A particle in a convex hexagon

The vertices are A(0, 0), B(3, 0), C(4, 1), D(4, 2), E(1, 2) and F(0, 1). Bound the lowest eigenvalue λ of the continuum −∇² with hard walls.

Bounds are rounded outwards (lower ones down, upper ones up), and mean energies are rounded up. Gaps and errors come from the printed bounds.

Each side has a linear function d that vanishes on it, and a point's distance from it is d/|∇d|.

side | function | length | value at (2, 1) | length/distance
AB | d₁ = y | 3 | 1 | 3
BC | d₂ = y + 3 − x | √2 | 2 | 1
CD | d₃ = 4 − x | 1 | 2 | 1/2
DE | d₄ = 2 − y | 3 | 1 | 3
EF | d₅ = x + 1 − y | √2 | 2 | 1
FA | d₆ = x | 1 | 2 | 1/2

The area is S = 7, the perimeter P = 10.8284, and the last column adds up to Q = 9.0000. As d₁ + d₄ = 2, the inradius is R ≤ 2/(1 + 1) ≤ 1.000. With j = 2.4048255… the first zero of J₀, the classical inequalities for convex regions give:

name | inequality | bound
Hersch | λ ≥ (π/2R)² | 2.467
Makai | λ ≥ (πP/4S)² | 1.476
Faber–Krahn | λ ≥ πj²/S | 2.595
Pólya–Szegő | λ ≤ j²Q/2S | 3.718
Pólya | λ ≤ (πP/2S)² | 5.905

Next, |∇ψ|² = (1/10)(∂xψ + 3∂yψ)² + (1/10)(3∂xψ − ∂yψ)². The longest chords in these directions are (2/3)×(1, 3) (between E and (1/3, 0)) and 1×(3, −1) (between F and B). On a chord t×v, the squared derivative along v costs at least π²/t², so λ ≥ π²(9/40 + 1/10) ≥ 3.207.

Barta's bound is the infimum of −∇²φ/φ for a positive φ. With φ = d₁ d₃ d₄ d₆ that ratio is

2/(d₁d₄) + 2/(d₃d₆).

Exact Bernstein coefficients on 6 triangles show it to be at least 2.49. At (2, 1), where d = (1, 2, 2, 1, 2, 2), it is 2.500. This bound is below Faber–Krahn's.

Crouzeix–Raviart elements prove λ₂ ≥ 5.71, so Temple's bound is mean − variance/(5.71 − mean). The trial states are d₁d₂d₃d₄d₅d₆ times a polynomial. The mean energy and variance below belong to the polynomial that is best for Temple, and Rayleigh's upper bound has its own.

degree | terms | mean | variance | Temple | Rayleigh | gap/Rayleigh | time
0 | 1 | 3.482 | 3.331 | 1.986 | 3.482 | 43% | 8 ms
1 | 3 | 3.482 | 3.331 | 1.986 | 3.482 | 43% | 9 ms
2 | 6 | 3.381 | 2.032 | 2.508 | 3.357 | 25% | 10 ms
4 | 15 | 3.372 | 1.32 | 2.807 | 3.341 | 16% | 20 ms
6 | 28 | 3.358 | 0.986 | 2.938 | 3.337 | 12% | 30 ms
8 | 45 | 3.351 | 0.791 | 3.015 | 3.3350 | 9.6% | 50 ms

Lehmann–Goerisch with 501 quintic finite-element functions gives 3.333807 ≤ λ ≤ 3.333820. Measured from the latter, Temple's error at degree 8 is about 270 times Rayleigh's. At F, with 135.0°, ψ grows as r^1.33, but these polynomials as r².